Seven quantum particles joined as a network of 8 bonds: bounds from springs

Seven distinguishable particles of mass 1, except that numbers 1, 2, 3 and 4 have mass 4, move in the three-dimensional continuum at zero total momentum. They are bonded along 12, 17, 27, 34, 37, 47, 57, 67, and H = Σpᵢ²/2mᵢ + Σ_bonds v(r), with ħ = 1. Bound the ground-state energy E for v = ln r and v = r.

Bounds are rounded outwards (lower ones down, upper ones up), and the constants in their formulas in the safe direction. Percentages come from the printed numbers.

If the kinetic energy is at least Σap², with each p conjugate to its bond, then E is at least the sum of the lowest levels e(a) of ap² + v. The naive split divides each particle's 1/2m equally among its bonds. Any springs kr²/2 on the bonds give a split that wastes nothing: if their ground state has ⟨r²⟩ = (3/2)D on a bond, then a = kD²/2 and p = Σₗ⟨rₗ·r⟩pₗ/⟨r²⟩ (optimized Hall–Post). In the tables D, a and e are rounded down in turn, and sums count each bond of a row. For k = 1 the normal modes' z = ω² solve (4z − 1)(4z − 3)²(z − 1)(4z² − 29z + 19) = 0, and are 0.250, 0.728, 0.750, 0.750, 1, 6.52, so Σω = ΣD ≈ 6.639.
bonds | naive a | D | a
12, 34 | 1/16 + 1/16 = 1/8 | 0.57735 | 0.16666
17, 27, 37, 47 | 1/16 + 1/12 = 7/48 | 0.74109 | 0.27460
57, 67 | 1/2 + 1/12 = 7/12 | 1.26007 | 0.79388

For v = ln r, scaling gives e(a) ≥ 1.04433 + (ln a)/2. The best springs obey k ∝ 1/D, solved by iteration (0.06 s) and rounded.
bond | naive e | e at k = 1 | tuned k | D | a | e
12 (×2) | 0.0046 | 0.1484 | 1 | 0.6108 | 0.1865 | 0.2046
17 (×4) | 0.0816 | 0.3981 | 0.68 | 0.9008 | 0.2758 | 0.4002
57 (×2) | 0.7748 | 0.9289 | 0.26 | 2.3712 | 0.7309 | 0.8875
Summing over bonds gives E ≥ 1.8852 (naive), 3.7470 (k = 1) and 3.7850 (tuned k). Parabolas α + 1.18 kr²/2 that touch v lie above it, so envelope theory gives Σα + (3/2)Σω ≤ −2.5436 + 7.3577 × √1.18, and E ≤ 5.4490. A Gaussian with variances sD has ⟨H⟩ ≤ 1.8395/s + 4 ln s + 3.0803, so E ≤ 3.9731 at s = 0.46. Write it as exp(−ρ²/4s). Any function of this hyperradius ρ sees at most −0.40878∇² + 8 ln ρ − 8.2548 in 18 dimensions, the operator that reproduces those terms, so E ≤ 3.9364.
Thus 3.7850 ≤ E ≤ 3.9364. Relative to ⟨T⟩ = 4, the three splits fall short by 51%, 4.7% and 3.8%, and the envelope misses by 38%. Tuning the springs closes 20% of the gap left at k = 1.

For v = r, scaling gives e(a) ≥ 2.3381 a^(1/3). The best springs obey k ∝ 1/√D, solved by iteration (0.05 s) and rounded.
bond | naive e | e at k = 1 | tuned k | D | a | e
12 (×2) | 1.169 | 1.28668 | 1 | 0.59131 | 0.17482 | 1.30735
17 (×4) | 1.230 | 1.51971 | 0.86 | 0.80014 | 0.27529 | 1.52099
57 (×2) | 1.953 | 2.16495 | 0.61 | 1.59057 | 0.77162 | 2.14452
Summing over bonds gives E ≥ 11.164 (naive), 12.98210 (k = 1) and 12.98770 (tuned k). Parabolas α + 1.08 kr²/2 that touch v lie above it, so envelope theory gives Σα + (3/2)Σω ≤ 4.598 + 8.814 × √1.08, and E ≤ 13.758. A Gaussian with variances sD has ⟨H⟩ ≤ 2.2034/s + 12.189 √s, so E ≤ 13.026 at s = 0.507. Functions of its hyperradius see at most −0.48965∇² + 2.9132 ρ in 18 dimensions, so E ≤ 13.018.
Thus 12.98770 ≤ E ≤ 13.018. Relative to the best upper bound, the three splits fall short by 14%, 0.28% and 0.23%, and the envelope misses by 5.7%. Tuning the springs closes 16% of the gap left at k = 1.